Temple and Schur bounds for Mn₃Fe₂ as a 5-site fragment of the square lattice

Sites 1, 3, 5 are Mn²⁺ (s = 5/2); sites 2, 4 are Fe³⁺ (s = 5/2). H = Σ J Sᵢ·Sⱼ over 5 bonds (model values, cm⁻¹):
J = 20 on 1–2, 1–4, 2–3, 2–5
J = 15 on 4–5
Bound E(S), the lowest energy of total spin S, and find the ground state's spin.

Bounds are rounded outwards (lower ones down, upper ones up), and the squared elements w and the terms of Schur's sum are rounded up. Errors and differences come from the printed numbers.

With S(…) summing spins, H is H₀ = 15 S(1,5)·S₄ + 20 S(1,3,4,5)·S₂ plus V = 5 S₁·S₄ − 20 S₂·S₄. If S(1,5), S(1,4,5) and S(1,3,4,5) have spins a, b and c, H₀ has Kambe's levels ε = −7.5 a(a+1) + 7.5 b(b+1) − 10 c(c+1) + 10 S(S+1) − 153.125. Piece by piece,
  5 S₁·S₄ ≥ −5×(5/2)×(5/2 + 1) = −43.75
  −20 S₂·S₄ ≥ −20×(5/2)×(5/2) = −125
So V ≥ −43.75 − 125 = −168.75.

By Weyl, a sector's nth level is at least its nth ε − 168.75; ρ is this bound for n = 2. Its first Kambe state has ⟨H⟩ = η ≥ E, where each bond of V adds J × projection factors × the dot product of the groups it joins. V's squared elements w to other states follow from 6j symbols, and only nonzero ones are listed. Temple gives E ≥ η − Σw/(ρ − η) if η < ρ. The Schur complement gives E ≥ L if L < ρ and Σ w/(ε − 168.75 − L) ≤ η − L.

S = 5/2, 111 multiplets: (a, b, c) = (5, 5/2, 5) at ε = −525, (5, 7/2, 5) at −472.5, (4, 5/2, 5) at −450, (5, 5/2, 4) at −425, …
  η = −525 + 5×(1/2)×(−15) − 20×(−5/14)×(−15) = −9375/14, between −669.65 and −669.64, and ρ = −641.25.
  To (5, 7/2, 5) at −472.5: w = 20²×675/196 < 1378
  To (4, 5/2, 5) at −450: w = 5²×275/144 < 47.75
  To (5, 5/2, 4) at −425: w = 20²×6875/7056 < 389.8
  To (5, 7/2, 4) at −372.5: w = 20²×25/588 < 17.01
  Temple: E ≥ −669.65 − 1832.56/28.39 ≥ −734.2, worse than Weyl's −693.75.
  Schur: L = −698.3 works, as 1378/57.05 + 47.75/79.55 + 389.8/104.55 + 17.01/157.05 ≤ 24.16 + 0.61 + 3.73 + 0.11 = 28.61 ≤ 28.65. Weyl's −693.75 is better.

S = 3/2, 84 multiplets: (a, b, c) = (5, 5/2, 4) at ε = −475, (4, 3/2, 4) at −437.5, (5, 7/2, 4) at −422.5, (4, 5/2, 4) at −400, …
  η = −475 + 5×(1/2)×(−15) − 20×(−5/14)×(−25/2) = −8425/14, between −601.79 and −601.78, and ρ = −606.25.
  To (5, 7/2, 4) at −422.5: w = 20²×20625/3136 < 2631
  To (4, 5/2, 4) at −400: w = 5²×275/144 < 47.75
  To (5, 5/2, 3) at −395: w = 20²×1875/1372 < 546.7
  To (5, 7/2, 3) at −342.5: w = 20²×2025/21952 < 36.9
  Temple fails, as η ≥ ρ.
  Schur: L = −652.1 works, as 2631/60.85 + 47.75/83.35 + 546.7/88.35 + 36.9/140.85 ≤ 43.24 + 0.58 + 6.19 + 0.27 = 50.28 ≤ 50.31. Weyl's −643.75 is better.

S = 7/2, 120 multiplets: (a, b, c) = (5, 7/2, 6) at ε = −522.5, (5, 5/2, 5) at −455, (5, 9/2, 6) at −455, (4, 7/2, 6) at −447.5, …
  η = −522.5 + 5×(1/2)×(−23/2) − 20×(−11/108)×(−35/2), between −586.9 and −586.89, and ρ = −623.75.
  To (5, 5/2, 5) at −455: w = 20²×975/176 < 2216
  To (5, 9/2, 6) at −455: w = 20²×15925/5832 < 1093
  To (4, 7/2, 6) at −447.5: w = 5²×4 = 100
  To (5, 7/2, 5) at −402.5: w = 20²×3575/46656 < 30.65
  To (5, 9/2, 5) at −335: w = 20²×3185/128304 < 9.93
  Temple fails, as η ≥ ρ.
  Schur: L = −666.6 works, as 2216/42.85 + 1093/42.85 + 100/50.35 + 30.65/95.35 + 9.93/162.85 ≤ 51.72 + 25.51 + 1.99 + 0.33 + 0.07 = 79.62 ≤ 79.7.

S = 9/2, 115 multiplets: (a, b, c) = (5, 9/2, 7) at ε = −505, (5, 7/2, 6) at −432.5, (4, 9/2, 7) at −430, (5, 11/2, 7) at −422.5, …
  η = −505 + 5×(1/2)×(−7) − 20×(1/22)×(−20) = −11095/22, between −504.32 and −504.31, and ρ = −601.25.
  To (5, 7/2, 6) at −432.5: w = 20²×15/2 = 3000
  To (4, 9/2, 7) at −430: w = 5²×91/16 < 142.2
  To (5, 11/2, 7) at −422.5: w = 20²×1500/847 < 708.4
  To (5, 9/2, 6) at −365: w = 20²×375/25168 < 5.96
  To (5, 11/2, 6) at −282.5: w = 20²×135/11011 < 4.905
  Temple fails, as η ≥ ρ.
  Schur: L = −630.4 works, as 3000/29.15 + 142.2/31.65 + 708.4/39.15 + 5.96/96.65 + 4.905/179.15 ≤ 102.92 + 4.5 + 18.1 + 0.07 + 0.03 = 125.62 ≤ 126.08.

Diagonalization certifies −680.644 ≤ E(5/2) ≤ −680.643. Errors from that upper end, relative to η − E ≈ −669.64 + 680.643 = 11.003, with Schur and Ritz keeping the lowest Kambe states exactly:
  Weyl: ≥ −693.75 (119%)
  Temple: ≥ −734.2 (487%)
  1 state: ≥ −698.3 (160%), ≤ −669.64 (100%)
  2 states: ≥ −682.2 (14%), ≤ −679.1 (14%)
  3 states: ≥ −681.9 (11%), ≤ −679.3 (12%)
  5 states: ≥ −680.97 (3.0%), ≤ −680.36 (2.6%)
  9 states: ≥ −680.672 (0.26%), ≤ −680.615 (0.25%)
  16 states: ≥ −680.658 (0.14%), ≤ −680.629 (0.13%)
Second-order perturbation theory, −669.64 − 1378/52.5 − 47.75/75 − 389.8/100 − 17.01/152.5 ≈ −700.5, is too low by 180% of η − E.

For other spins Weyl gives E(11/2) ≥ −641.25 from (5, 11/2, 8), E(1/2) ≥ −593.75 from (5, 5/2, 3), E(13/2) ≥ −593.75 from (5, 13/2, 9), and no less for the rest. So S = 5/2 is lowest, by between −666.6 + 680.643 = 14.043 and −601.78 + 680.644 = 78.864 cm⁻¹.